Temple's bound for an excited level of H₇⁶⁺ as a piece of the square lattice

Nuclei 1–7, each of charge 1, are fixed in the xy plane at (0,0), (1,0), (2,0), (2,1), (3,1), (4,1) and (5,1), in units of 0.8. An electron in ℝ³, at distances r₁, …, r₇ from them, has H = −½Δ − 1/r₁ − … − 1/r₇ in atomic units. We enclose the lowest level E that transforms like z under Cs, about the centroid, from a trial function's mean ⟨H⟩ and variance σ².

Bounds are rounded outwards (lower ones down, upper ones up), and gaps come from the printed numbers. Each basis's ⟨H⟩ and Eckart's numerator are rounded up, and ρ and Eckart's denominator down.

The point group is Cs, and no two sites are equivalent. The distances, which the sums use unrounded, are
site | to 1 | to 2 | to 3 | to 4 | to 5 | to 6 | to 7 | others' charge/distance, summed
1 | 0 | 0.8 | 1.6 | 1.79 | 2.53 | 3.30 | 4.08 | 3.38
2 | 0.8 | 0 | 0.8 | 1.13 | 1.79 | 2.53 | 3.30 | 4.64
3 | 1.6 | 0.8 | 0 | 0.8 | 1.13 | 1.79 | 2.53 | 4.96
4 | 1.79 | 1.13 | 0.8 | 0 | 0.8 | 1.6 | 2.4 | 4.98
5 | 2.53 | 1.79 | 1.13 | 0.8 | 0 | 0.8 | 1.6 | 4.96
6 | 3.30 | 2.53 | 1.79 | 1.6 | 0.8 | 0 | 0.8 | 4.38
7 | 4.08 | 3.30 | 2.53 | 2.4 | 1.6 | 0.8 | 0 | 3.24

All trial functions below have E's symmetry. If ρ is at most the next level of that symmetry, then ⟨(H−E)(H−ρ)⟩ ≥ 0, so E ≥ ⟨H⟩ − σ²/(ρ − ⟨H⟩) once ⟨H⟩ < ρ. Birman–Schwinger with N Sturmian shells on each of the 7 sites and a bounded tail certifies these floors under the first three such levels:
N | lowest | second | third | time
2 | −3.77 | −3.43 | −3.18 | 20 ms
4 | −3.07 | −2.44 | −2.00 | 20 ms
6 | −3.02 | −2.32 | −1.94 | 70 ms
8 | −3.01 | −2.31 | −1.94 | 0.3 s
10 | −3.009 | −2.300 | −1.932 | 1.3 s
So take ρ = −2.3.

Now give each site Gaussians with exponents 0.03×2.5ʲ, j = 0–16 for p, 0–7 for d and 2–5 for f, and keep their combinations of that symmetry; the interval integrals take 22 s. Temple uses the Ritz vector, and Lehmann's bound is Temple's maximized over the basis, which grows in j or in angular momentum, whichever gives the smaller σ². The split is the percentage of σ² within 0.06 of a site, from 0.06 to 0.6, and beyond 0.6 (uncertified).
basis | size | ⟨H⟩ | σ² ≤ | split | Temple | Lehmann | its gap/(−E)
p, j≤4 | 35 | −2.996 | 0.0911 | 1/64/35 | −3.13 | −3.12 | 4.1%
p, j≤6 | 49 | −3.0021 | 0.0257 | 2/37/61 | −3.039 | −3.036 | 1.1%
pd, j≤6 | 147 | −3.00742 | 0.00480 | 10/76/14 | −3.0143 | −3.0142 | 0.23%
pd, j≤8 | 175 | −3.00745 | 0.00107 | 15/34/51 | −3.0090 | −3.0088 | 0.045%
pdf, j≤8 | 259 | −3.007511 | 0.000407 | 49/36/15 | −3.00809 | −3.00804 | 0.018%
pdf, j≤11 | 280 | −3.007511 | 0.000105 | 4/35/61 | −3.00766 | −3.00764 | 0.0043%
pdf, j≤16 | 315 | −3.007511 | 0.000103 | 2/36/62 | −3.00766 | −3.00763 | 0.0040%
In the last row Temple's bound is 0.000103/0.708 ≈ 0.00015 under ⟨H⟩, and beats the Sturmian floor −3.009.

Raising the top exponent from 7.3 to 46 divides σ² by 4.5 and lifts Temple's bound by 0.0053, while the unrounded ⟨H⟩ moves by 3×10⁻⁵.

Leaving out some of the 315 functions moves the two unrounded bounds as follows:
left out | ⟨H⟩ rises by | Lehmann falls by
j>8 | 4.6×10⁻⁷ | 0.00041
exponents up to 0.075 | 2.9×10⁻⁶ | 2.4×10⁻⁵
d | 0.00077 | 0.0076
f | 6.1×10⁻⁵ | 0.00073
those on {1} | 1.6×10⁻⁵ | 0.00027
those on {2} | 0.00015 | 0.0012
those on {3} | 0.00036 | 0.0071
those on {4} | 0.00032 | 0.0090
those on {5} | 0.00021 | 0.0037
those on {6} | 5.4×10⁻⁵ | 0.00061
those on {7} | 6.5×10⁻⁶ | 0.00014

The second level's floor from N = 2, −3.43, is under E itself and can't serve as ρ. With ρ = −2.44 from N = 4, Temple's last gap would be 0.00018 in place of 0.00015. Lehmann's method with two levels under ρ = −1.94 gives E ≥ −3.00759. Its floor for the second level of this symmetry, with the second Ritz value, puts that level in [−2.29817, −2.29800], which is [0.70934, 0.70959] above E. By Eckart's inequality, at most (⟨H⟩ − E)/(ρ − E) ≤ 7.9×10⁻⁵/0.707 ≤ 0.00012 of the last Ritz vector's squared norm lies outside the true state. Altogether −3.00759 ≤ E ≤ −3.007511.